Weighted cluster bounds for the t–J model on the lattice of corner-sharing octahedra at n = 2/3

Spin-½ electrons move on an infinite three-dimensional lattice with sites A, B and C in each cell, and the operators c are projected so that no site is doubly occupied. Each cell's bonds, with the far end's cell offset in brackets, are A–B, A–C, B–C, A–B(1,0,0), A–C(1,0,0), B–A(0,1,0), B–C(0,1,0), C–A(0,0,1), C–B(0,0,1), A–C(1,0,−1), A–B(1,−1,0), B–C(0,1,−1). Each site has eight bonds.

  H = Σ_bonds [−t T_ij + J(S_i·S_j − (1/4) n_i n_j)],

with T_ij = Σ_σ (c†_iσ c_jσ + h.c.), n_i = n_i↑ + n_i↓ and S_i the spin at i. Here t = 1 and J = 2. There are n = 2/3 electrons per site, or 2 per cell, and e is the ground-state energy per site. How well do clusters of 2 to 10 sites bound e from below?

Bounds are rounded outwards (lower ones down, upper ones up), and a tiny safety margin can shift even round values. Unless stated otherwise, gaps and percentages come from the printed numbers.

Single bonds. First write H as a sum of two-site operators h.
  12 per cell: h = −T_12 + 2 S_1·S_2 − 0.5 n_1 n_2. With N = 0 to 2 electrons the lowest levels are 0, −1 and −2.
A bond holds N = 4/3 on average, and the cheapest mixture has N = 1 and 2, with weights 2/3 and 1/3, so e ≥ 4 × [2/3 × (−1) + 1/3 × (−2)] ≥ −5.3334.

Upper bounds come from trial states. Uncorrelated sites, filled at random, have energy −8/9. A Fermi sea with one fixed spin direction on each site in a doubled cell (a net spin of 0.03 per site, densities that differ by up to 0.58 on equivalent sites) gives e ≤ −1.9133. Separate rods holding 9/16 of the bonds, in matrix-product states of bond dimension 120, give e ≤ −2.2286. A gap is the distance from a lower bound to −2.2286, relative to the energy −8/9 + 2.2286 ≈ 1.3397 gained over the uncorrelated sites.

Anderson's clusters. Averaging a ground state over the lattice's symmetries keeps its energy and gives equivalent terms equal means. All sites are equivalent. So if a cluster operator h has the same total coefficient, for each type of term, as one cell of H − μ Σ n_i, then 3e − 2μ = ⟨h⟩, which is at least the lowest level λ of h over all sectors of particle number and Sᶻ. Each bound has its own best μ, and a cluster's means refer to a mixture of the lowest states of h with the right density. The table gives the lower bound on e when each total is shared equally, and when the shares are optimized. Sites are named by position, so B100 is site B of cell (1,0,0).
row | sites | shape | bonds | largest sector | equal weights | optimized | gap | seconds
(a) | A000 B000 C000 | triangle | 3 | 6 | −5.3334 | −5.3334 | 232% | <0.1
(b) | A011 B101 C110 A111 | two triangles | 5 | 12 | −4.3114 | −4.1661 | 145% | <0.1
(c) | A011 B101 C110 A111 B111 | four triangles | 8 | 30 | −3.9288 | −3.6305 | 105% | <0.1
(d) | A011 B101 C110 A111 B111 C111 | eight triangles | 12 | 90 | −3.3334 | −3.3334 | 82% | <0.1
(e) | A011 B011 B101 C110 A111 B111 C111 | eight triangles, one dangling site | 13 | 210 | −3.4186 | −3.2920 | 79% | 0.3
(f) | A011 B011 C011 B101 C110 B111 C111 | five triangles | 11 | 210 | −3.7780 | −3.3118 | 81% | 0.3
(g) | A011 B011 A021 B101 C110 A111 B111 C111 | eight triangles, four 4-rings | 15 | 560 | −3.4325 | −3.2563 | 77% | 0.6
(h) | A010 A011 B100 B101 A110 B110 C110 A111 | six triangles | 13 | 560 | −3.7532 | −3.1657 | 70% | 0.8
(i) | A011 A012 B101 B102 C110 A111 B111 C111 A112 | ten triangles | 17 | 1680 | −3.5804 | −3.1306 | 67% | 2
(j) | A010 A011 B100 B101 A110 B110 C110 A111 B111 | eight triangles | 16 | 1680 | −3.5877 | −3.0435 | 61% | 1
(k) | A011 A012 B101 B102 C110 A111 B111 C111 A112 B112 | twelve triangles | 20 | 4200 | −3.4457 | −3.0412 | 61% | 4
With equal weights (e), (f), (g), (h), (i), (j) and (k) each lose to some smaller cluster. Optimized, (e) with 7 sites beats every equal-weight row. At equal size, optimized (h) beats (g) and (j) beats (i) despite having fewer bonds.

Number the sites as listed, from 1. Row (b) has bonds 12 13 23 24 34. Its optimized weights, at μ = −0.79, round to
  h = −13.93(T_12 + T_13 + T_24 + T_34)/4 + 1.93 T_23 + 17.72(S_1·S_2 + S_1·S_3 + S_2·S_4 + S_3·S_4)/4 + 6.28 S_2·S_3 − 11.74(n_1 n_2 + n_1 n_3 + n_2 n_4 + n_3 n_4)/4 + 5.74 n_2 n_3 + 3.01(n_1 + n_4)/2 − 0.64(n_2 + n_3)/2.
With 0, 1, 2, … electrons the lowest levels are about 0.00, −5.41, −10.916, −10.919, −10.920. The proved minimum gives e ≥ [−10.9201 − 0.79 × 2]/3 = −4.1667. A separate certificate, not shown, has less rounded coefficients, and its own minimum over all particle numbers gives −4.1661.

Row (c) has bonds 12 13 15 23 24 34 35 45. Its optimized weights, at μ = −1.58, round to
  h = −9.88(T_12 + T_15 + T_24 + T_45)/4 − 2.12(T_13 + T_23 + T_34 + T_35)/4 + 9.59(S_1·S_2 + S_1·S_5 + S_2·S_4 + S_4·S_5)/4 + 14.41(S_1·S_3 + S_2·S_3 + S_3·S_4 + S_3·S_5)/4 − 5.76(n_1 n_2 + n_1 n_5 + n_2 n_4 + n_4 n_5)/4 − 0.24(n_1 n_3 + n_2 n_3 + n_3 n_4 + n_3 n_5)/4 + 4.28(n_1 + n_2 + n_4 + n_5)/4 + 0.46 n_3.
The levels are about 0.00, −4.12, −7.729, −7.02, −7.734, −7.26. The proved minimum gives e ≥ [−7.7336 − 1.58 × 2]/3 = −3.6312. A separate certificate with less rounded coefficients gives −3.6305.

Row (j) has bonds 13 16 17 24 27 29 35 37 47 48 56 57 67 78 79 89. In its certificate, at μ = −2.49, h is the sum over rows of the coefficient times the average of the operators.
operators | equal share | mean at equal shares (uncertified) | optimized coefficient, rounded
T_ij, total −12:
  T_13, T_16, T_24, T_29, T_35, T_48, T_56, T_89 | 1/2 | 0.36 | 0
  T_17, T_27, T_37, T_47, T_57, T_67, T_78, T_79 | 1/2 | 0.37 | −12
S_i·S_j, total 24:
  S_1·S_3, S_1·S_6, S_2·S_4, S_2·S_9, S_3·S_5, S_4·S_8, S_5·S_6, S_8·S_9 | 1/2 | −0.25 | 3.34
  S_1·S_7, S_2·S_7, S_3·S_7, S_4·S_7, S_5·S_7, S_6·S_7, S_7·S_8, S_7·S_9 | 1/2 | −0.06 | 20.66
n_i n_j, total −6:
  n_1 n_3, n_1 n_6, n_2 n_4, n_2 n_9, n_3 n_5, n_4 n_8, n_5 n_6, n_8 n_9 | 1/2 | 0.47 | 2.31
  n_1 n_7, n_2 n_7, n_3 n_7, n_4 n_7, n_5 n_7, n_6 n_7, n_7 n_8, n_7 n_9 | 1/2 | 0.43 | −8.31
n_i, total 7.47:
  n_1, n_2, n_3, n_4, n_5, n_6, n_8, n_9 | 8/9 | 0.67 | 2.21
  n_7 | 1/9 | 0.65 | 5.26
The levels are about 0.00, −2.15, −4.149, −4.150, −4.151, −4.150, −4.130, −4.150, −4.118, −4.151. The proved minimum gives e ≥ [−4.1513 − 2.49 × 2]/3 ≥ −3.0438. A separate certificate with less rounded coefficients gives −3.0435. Equal weights let ⟨S_1·S_7⟩ exceed ⟨S_1·S_3⟩ by 0.19, and the optimum brings both to about −0.11.

Reweighting (j) gains 0.5442, or 40% of its gap at equal weights. By the unrounded bounds of separate runs, reweighting only S_i·S_j gives 55% of that gain, only n_i n_j gives 1%, only T_ij gives under 1% and only n_i gives under 1%. Reweighting all but S_i·S_j gives 9%, all but n_i n_j gives 90%, all but T_ij gives 63% and all but n_i gives 86%.

The gap 0.8149 of (j) splits among the terms of H by the difference of their uncertified means:
term | coefficient per site | mean in the bound | in the best trial state | part of the gap
T_ij | −4 | 0.31464 | 0.21010 | 0.418
S_i·S_j | 8 | −0.10751 | −0.06706 | 0.324
n_i n_j | −2 | 0.46239 | 0.42590 | 0.073

Result: −3.0412 ≤ e ≤ −2.2286, a gap of 61%. The lower bound comes from row (k), by a separate certificate that is not shown. The best mean-field energy found, −1.9133, is too high by 0.3153 to 1.1279.